A donor with three different masses

The masses along x, y and z are 1, 1.25 and 10. In effective atomic units H = ½p_x² + 0.4p_y² + 0.05p_z² − 1/r. Enclose E, the lowest level with even parity under x → −x, even parity under y → −y and odd parity under z → −z, in the 3D continuum.

Bounds are rounded outwards (lower ones down, upper ones up). Gaps and percentages come from the printed numbers.

Lowering every inverse mass to 0.1 leaves a Coulomb level with n = 2, so E ≥ −1/(2·0.1·2²) ≥ −1.2500. The kinetic energy contains 0.05(p_x² + p_y² + p_z²) and 0.35(p_x² + p_y²). Each can take part of the charge, as a Coulomb problem in 3 and 2 dimensions with n ≥ 2 and 1/2. Shares in the ratio 0.4 : 0.175 give E ≥ −1/1.15 ≥ −0.8696. From above, the trial function r e^(−λr) with nℓ, abs(m) = 2p, 0 has ⟨H⟩ = 0.21λ² − 0.5λ, and λ = 1.2 gives E ≤ −0.2976.

To prove E ≥ ε, show that H − ε has no negative eigenvalue. For a share t of the kinetic energy, write H − ε = [t(p² + λ²)/2 − 1/r] + W. The bracket is diagonal in the Sturmians, which are Coulomb functions with the common exponent λ and ⟨1/r⟩ = 1. Its entries are tλn − 1, with n = radial nodes + ℓ + 1, so only the first few are negative. W is a sum of squares ‖Xψ‖². Projecting each Xψ on a few Sturmians can only lower it, and leaves a finite matrix (Bazley–Fox).

Take t = 0.1, λ = 3.6 and ε = −0.6481, so that W = 0.45p_x² + 0.35p_y² + 0.0001. Drop the last term, which is positive. Let c₁ to c₈ be ψ's coefficients on (nℓ, abs(m)) = (2p, 0), (3p, 0), (4p, 0), (4f, 2), (4f, 0), (5p, 0), (5f, 2), (5f, 0). The bracket is nonnegative on all others, and on these it gives
  −0.28c₁² + 0.08c₂² + 0.44c₃² + 0.44c₄² + 0.44c₅² + 0.8c₆² + 0.8c₇² + 0.8c₈².
Projected on n ≤ 4, the term in p_x² adds
  0.6171(c₁ + (3/8)c₂ − (√10/10)c₃ − (√6/2)c₄ + (3√10/10)c₅ − (3√5/40)c₆ − (√3/4)c₇ + (3√5/20)c₈)²
  + 0.6075(c₂ − (√5/5)c₆ − (2√3/3)c₇ + (2√5/5)c₈)².
The term in p_y² adds
  0.4800(c₁ + (3/8)c₂ − (√10/10)c₃ + (√6/2)c₄ + (3√10/10)c₅ − (3√5/40)c₆ + (√3/4)c₇ + (3√5/20)c₈)²
  + 0.4725(c₂ − (√5/5)c₆ + (2√3/3)c₇ + (2√5/5)c₈)².
The sum has the diagonal 0.817, 1.31, 0.550, 2.09, 1.43, 1.05, 2.45, 1.79. Eliminating c₈ down to c₁ gives the pivots 1.79, 2.43, 0.910, 1.35, 1.93, 0.473, 0.545, 0.021. With no negative pivots, E ≥ −0.6481.

Now every square is projected on n ≤ N + 1 and ℓ ≤ max ℓ + 1. The upper bound is Rayleigh–Ritz's on n ≤ N, with its own λ, and both are checked in interval arithmetic.
N | max ℓ | functions | λ | t | lower | upper | gap/binding | seconds, given λ
2 | 1 | 1 | 3.5 | 0.099 | −0.67 | −0.29 | 0.90 | 0.07
3 | 2 | 2 | 3.5 | 0.099 | −0.64 | −0.29 | 0.83 | 0.06
4 | 3 | 5 | 3 | 0.099 | −0.475 | −0.384 | 0.22 | 0.07
6 | 5 | 14 | 3 | 0.096 | −0.433 | −0.411 | 0.052 | 0.09
8 | 7 | 30 | 3 | 0.094 | −0.4247 | −0.4189 | 0.014 | 0.1
11 | 10 | 70 | 3 | 0.093 | −0.42268 | −0.42122 | 0.0035 | 0.1
15 | 11 | 154 | 4 | 0.052 | −0.42207 | −0.42180 | 6.4e-4 | 0.2
21 | 13 | 336 | 4 | 0.052 | −0.421961 | −0.421916 | 1.1e-4 | 0.5
29 | 16 | 672 | 5 | 0.033 | −0.4219436 | −0.4219347 | 2.1e-5 | 2
The binding energy obeys 0.4219347 ≤ −E ≤ 0.4219436, and relative gaps use its lower end. The earlier lower bounds fall short of the best upper one by 196% (heaviest mass), 106% (split charge) and 54% (the worked projection).

At N = 15 and ε = −0.42207, W = 0.474p_x² + 0.374p_y² + 0.024p_z² + 0.00607. Without the term in p_x², the bound is −0.80; without p_y², the bound is −0.74; without p_z², the bound is −0.55.

Keeping only the lowest angular momenta, at N = 15 and the same λ, with t searched afresh:
max ℓ | its weight in ψ at N = 29 (uncertified) | lower | upper
1 | 0.7631 | −0.65 | −0.29
3 | 0.1913 | −0.474 | −0.386
5 | 0.0371 | −0.4319 | −0.4129
7 | 0.0069 | −0.4239 | −0.4198
9 | 0.0013 | −0.42236 | −0.42146

The best Ritz function's moments (uncertified), with the first trial's in brackets, are ⟨1/r⟩ ≈ 0.844 (0.600), ⟨x²⟩ ≈ 1.22 (1.04), ⟨y²⟩ ≈ 1.04 (1.04), ⟨z²⟩ ≈ 0.744 (3.13), ⟨p_x²⟩ ≈ 0.257 (0.288), ⟨p_y²⟩ ≈ 0.300 (0.288) and ⟨p_z²⟩ ≈ 3.47 (0.864).

Varying the mass along z:
mass along z | binding at least | at most
3 | 0.24195 | 0.24196
7 | 0.36247 | 0.36248
10 | 0.42193 | 0.42195
14 | 0.48220 | 0.48243

The sector's lowest level of H + gp_z² is concave in g, and its slope is the mean ⟨p_z²⟩. So the chords between lower bounds at ±g and E ≤ −0.4219347 enclose that mean.
g | lower at g | lower at −g | mean ≥ | ≤
0.01 | −0.3909318 | −0.4615646 | 3.10 | 3.97
0.002 | −0.4151667 | −0.4290574 | 3.38 | 3.57
0.0002 | −0.4212512 | −0.4226393 | 3.41 | 3.53